Valence bonds for a Heisenberg magnet on a graph of six sites and seven bonds

Site i has spin sᵢ and spin vector Sᵢ (ħ = 1). Enclose the lowest level E₀ of total spin 0, for
  (a) H = 5S₁·S₂ + S₂·S₃ + S₂·S₄ + 4S₃·S₄ + S₃·S₅ + S₄·S₅ + 5S₅·S₆, with all spins 1/2
  (b) H = 2S₁·S₂ − S₂·S₃ + 2S₂·S₄ − S₃·S₄ + 2S₃·S₅ − S₄·S₅ + 2S₅·S₆, with all spins 1/2
  (c) H = S₁·S₂ + 2S₂·S₃ + 2S₂·S₄ + S₃·S₄ + 2S₃·S₅ + 2S₄·S₅ + S₅·S₆, with all spins 1/2

Bounds, including those on percentages, are rounded outwards (lower ones down, upper ones up). Percentages come from the rounded numbers as printed.

(a) Let (i j) be the singlet ↑ᵢ↓ⱼ − ↓ᵢ↑ⱼ. A basis is a = (1 2)(3 4)(5 6), b = (1 6)(2 3)(4 5), c = (1 2)(3 6)(4 5), d = (1 4)(2 3)(5 6), e = (1 6)(2 5)(3 4). The operator Tᵢⱼ = ½ − 2Sᵢ·Sⱼ is 1 minus the swap, and crossed bonds reduce by (1 3)(2 4) = (1 2)(3 4) + (1 4)(2 3). It turns a, b, c, d, e into
  T₁₂: 2a, −c, 2c, −a, −a
  T₂₃: −d, 2b, −b, 2d, −b
  T₂₄: a + d, b + e, −a − b − d − e, a + d, b + e
  T₃₄: 2a, −e, −a, −a, 2e
  T₃₅: a + c, b + e, a + c, −a − b − c − e, b + e
  T₄₅: −c, 2b, 2c, −b, −b
  T₅₆: 2a, −d, −a, 2d, −a
Here H = 9/2 + K/2 with K = −5T₁₂ − T₂₃ − T₂₄ − 4T₃₄ − T₃₅ − T₄₅ − 5T₅₆, and
  Ka = −30a
  Kb = −6b + 5c + 5d + 2e
  Kc = 9a + 2b − 13c + d + e
  Kd = 9a + 2b + c − 13d + e
  Ke = 10a − 10e

The characteristic polynomial is x⁵ + 72x⁴ + 1884x³ + 22488x² + 120320x + 218400 = (x + 10)(x + 14)(x + 30)(x² + 18x + 52). The factor x² + 18x + 52 first vanishes at −9 − √29 ≈ −14.39. The lowest root is −30. Hence E₀ = −21/2 = −10.5. The best single pairing, (1 2)(3 4)(5 6), has −21/2, and is exact.

(b) Here H = 5/4 + K/2 with K = −2T₁₂ + T₂₃ − 2T₂₄ + T₃₄ − 2T₃₅ + T₄₅ − 2T₅₆, and
  Ka = −10a − 3c − 3d
  Kb = 2c + 2d − 5e
  Kc = a + b − 4c + 2d + 2e
  Kd = a + b + 2c − 4d + 2e
  Ke = 4a − 6b − 2e

The characteristic polynomial is x⁵ + 20x⁴ + 100x³ − 164x² − 2060x − 3000 = (x + 6)(x⁴ + 14x³ + 16x² − 260x − 500). At x = −10.6 − u, x⁴ + 14x³ + 16x² − 260x − 500 is u⁴ + 28.4u³ + 244.96u² + 644.144u + 4.3056, which has no zero for u ≥ 0, and at x = −10.59 it has the other sign, about −2.11. The factor x + 6 vanishes at −6. So the lowest root lies between −10.6 and −10.59. Hence −4.05 ≤ E₀ ≤ −4.045. The best single pairing, (1 3)(2 4)(5 6), has −3, so resonance supplies between 25% and 26% of E₀.

(c) Here H = 11/4 + K/2 with K = −T₁₂ − 2T₂₃ − 2T₂₄ − T₃₄ − 2T₃₅ − 2T₄₅ − T₅₆, and
  Ka = −10a
  Kb = −12b + c + d − 3e
  Kc = 2a + 4b − 8c + 2d + 2e
  Kd = 2a + 4b + 2c − 8d + 2e
  Ke = 2a − 6e

The characteristic polynomial is x⁵ + 44x⁴ + 752x³ + 6224x² + 24880x + 38400 = (x + 6)(x + 10)²(x² + 18x + 64). The lowest root is −9 − √17 ≈ −13.1231. Hence E₀ = −7/4 − √17/2 ≈ −3.8116. The best single pairing, (1 6)(2 4)(3 5), has −3, so resonance supplies about 21% of E₀.